Ground-state bootstrap of a chain of double wells

On the whole of ℝ³, with ħ = 1, H = ½(p_x² + p_y² + p_z²) + V and
  V = −2(x² + y² + z²) + (x⁴ + y⁴ + z⁴) + [(x − y)² + (y − z)²].
Bound the ground energy E₀ on both sides.

Bounds, including derived ones, are rounded outwards (lower ones down, upper ones up). Widths, growth factors and percentages come from the printed numbers, and keep two significant digits.

Expanded, V = x⁴ + y⁴ + z⁴ − x² − 2xy − 2yz − z². The ground state is invariant under (x, y, z) → (−x, −y, −z) and (x, z) → (z, x). The partial derivatives of V are
  V_x = 4x³ − 2x − 2y
  V_y = 4y³ − 2x − 2z
  V_z = 4z³ − 2y − 2z
Stationarity, ⟨[H, O]⟩ = 0, gives
  O = xp_x: ⟨p_x²⟩ = 4⟨x⁴⟩ − 2⟨x²⟩ − 2⟨xy⟩
  O = yp_y: ⟨p_y²⟩ = 4⟨y⁴⟩ − 2⟨xy⟩ − 2⟨yz⟩
  O = xp_y − yp_x: −4⟨x³y⟩ + 4⟨xy³⟩ − 2⟨x²⟩ + 2⟨xy⟩ − 2⟨xz⟩ + 2⟨y²⟩ = 0
  O = yp_z − zp_y: −4⟨y³z⟩ + 4⟨yz³⟩ + 2⟨xz⟩ − 2⟨y²⟩ − 2⟨yz⟩ + 2⟨z²⟩ = 0
So E₀ = ⟨ε⟩, with ε = 3x⁴ + 3y⁴ + 3z⁴ − 2x² − 4xy − 4yz − 2z².

Every state has ⟨O†O⟩ ≥ 0, and the ground state also has ⟨O†[H, O]⟩ ≥ 0, as O cannot lower its energy. For O = ∂_x + W, with a polynomial W, these are ⟨P⟩ ≥ 0 and ⟨N⟩ ≥ 0, where
  P = xV_x + W² − W_x, N = ½V_xx − 2WV_x + 0.5|∇W|², and likewise in the other variables.

From below:
  O = ∂_x + 1.2x − 0.7y − 0.2z: P₁ = 4x⁴ − 0.56x² − 3.68xy − 0.48xz + 0.49y² + 0.28yz + 0.04z² − 1.2
  O = ∂_y − 0.7x + 1.6y − 0.7z: P₂ = 4y⁴ + 0.49x² − 4.24xy + 0.98xz + 2.56y² − 4.24yz + 0.49z² − 1.6
  O = ∂_z − 0.2x − 0.7y + 1.2z: P₃ = 4z⁴ + 0.04x² + 0.28xy − 0.48xz + 0.49y² − 3.68yz − 0.56z² − 1.2
  ε − 0.5P₁ − 0.5P₂ − 0.5P₃ = x⁴ + y⁴ + z⁴ − 1.985x² − 0.18xy − 0.01xz − 1.77y² − 0.18yz − 1.985z² + 2
This equals −1.2 + vᵀGv, where the positive pivots of G's Gaussian elimination show that it is a sum of squares:
  v = (z², yz, y², xz, xy, x², 1), G = [1, 0, −0.05, 0, 0.04, −0.04, −0.9925; 0, 0.1, 0, −0.04, −0.002, 0.04, −0.09; −0.05, 0, 1, 0.002, 0, −0.05, −0.885; 0, −0.04, 0.002, 0.08, −0.04, 0, −0.005; 0.04, −0.002, 0, −0.04, 0.1, 0, −0.09; −0.04, 0.04, −0.05, 0, 0, 1, −0.9925; −0.9925, −0.09, −0.885, −0.005, −0.09, −0.9925, 3.2], pivots ≈ 1.0, 0.10, 1.0, 0.064, 0.072, 0.97, 0.084
Hence E₀ ≥ −1.2.

From above:
  O = ∂_x + 2.6x − 0.2y − 0.1z: N₄ = −20.8x⁴ + 1.6x³y + 0.8x³z + 16.4x² + 9.6xy − 0.4xz − 0.8y² − 0.4yz + 2.405
  O = ∂_y − 0.2x + 2.5y − 0.2z: N₅ = 1.6xy³ − 20y⁴ + 1.6y³z − 0.8x² + 10xy − 1.6xz + 6y² + 10yz − 0.8z² + 3.165
  O = ∂_z − 0.1x − 0.2y + 2.6z: N₆ = 0.8xz³ + 1.6yz³ − 20.8z⁴ − 0.4xy − 0.4xz − 0.8y² + 9.6yz + 16.4z² + 2.405
  −ε − 0.16N₄ − 0.2N₅ − 0.16N₆ = 0.328x⁴ − 0.256x³y − 0.128x³z − 0.32xy³ − 0.128xz³ + y⁴ − 0.32y³z − 0.256yz³ + 0.328z⁴ − 0.464x² + 0.528xy + 0.448xz − 0.944y² + 0.528yz − 0.464z² − 1.4026
This equals −2.2 + vᵀGv:
  v = (z², yz, y², xz, xy, x², 1), G = [0.328, −0.128, −0.07, −0.064, −0.059, −0.04, −0.232; −0.128, 0.14, −0.16, 0.059, 0.12, −0.059, 0.264; −0.07, −0.16, 1, −0.12, −0.16, −0.07, −0.472; −0.064, 0.059, −0.12, 0.08, 0.059, −0.064, 0.224; −0.059, 0.12, −0.16, 0.059, 0.14, −0.128, 0.264; −0.04, −0.059, −0.07, −0.064, −0.128, 0.328, −0.232; −0.232, 0.264, −0.472, 0.224, 0.264, −0.232, 0.7974], pivots ≈ 0.33, 0.090, 0.60, 0.048, 0.019, 0.044, 0.038
Hence E₀ ≤ 2.2.

Give weight 1 to x, y and z and weight 2 to each momentum. Both conditions, for all O up to a total weight, and stationarity, for products of two such O, form a semidefinite program in the moments. Its least and greatest ⟨H⟩ bound E₀, and its duals are checked exactly. The width between the bounds is relative to the zero-point energy, E₀ − min V ≈ 3.92.

constraints | free moments | lower | upper | width | seconds
⟨V⟩ with position moments only | 13 | −3.0001 | none | — | 0.02
weight 2, without ⟨O†[H, O]⟩ ≥ 0 | 12 | −1.02 | none | — | 0.03
weight 2 (13 operators) | 12 | −1.02 | 2.11 | 0.80 | 0.04
weight 3 (32 operators) | 32 | 0.856 | 1.33 | 0.12 | 0.1
weight 4 (71 operators) | 65 | 0.9224 | 1.03 | 0.027 | 0.9
weight 5 (140 operators) | 129 | 0.924350 | 0.9265 | 5.5×10⁻⁴ | 10
weight 6 (259 operators) | 225 | 0.92437304 | 0.9243790 | 1.5×10⁻⁶ | 82

Trial states give E₀ ≤ 1.20 (Hartree product) and E₀ ≤ 0.92437368 (24 oscillator states a variable). The bootstrap's upper bound passes the first at weight 4.

With constraints left out at weight 4, each bound's distance from the opposite end of the best interval, [0.92437304, 0.92437368], grows by the factor in brackets:

restriction | lower | upper
momenta appear in no product | 0.81 (×58) | 1.87 (×9.0)
no O above weight 2 mixes three variables | 0.9220 (×1.2) | 1.04 (×1.1)
⟨O†O⟩ only without momenta | 0.31 (×310) | 1.36 (×4.1)
⟨O†O⟩ only to weight 3 | 0.881 (×22) | 1.16 (×2.2)
no O of weight 4 acts on y | 0.904 (×10) | 1.13 (×1.9)

The same constraints bound other means. The further columns are uncertified.

mean of | certified at weight 4 | a loose optimum at weight 2, without ⟨O†[H, O]⟩ ≥ 0 | Hartree product state
x² | [0.513, 0.595] | 1.022 | 0.59
y² | [0.476, 0.573] | 0.99 | 0.57
xy | [0.27, 0.38] | 0.76 | 0.34
xz | [0.19, 0.33] | 0.68 | 0.32
x⁴ | [0.59, 0.74] | 1.045 | 0.72
p_x² | [0.82, 0.99] | 0.60 | 1.02

The loose optimum has ⟨x⁴⟩/⟨x²⟩² = 1.00, as if |x| took a single value, while the true ratio is in [1.6, 2.9]. The covariance of x and y is in [0.27, 0.38], so they are correlated. A Gaussian with variances 0.23, 0.19 and 0.23, centred at (−0.59, −0.62, −0.59), gives E₀ ≤ 1.341, above the best upper bound by 11% of the zero-point energy.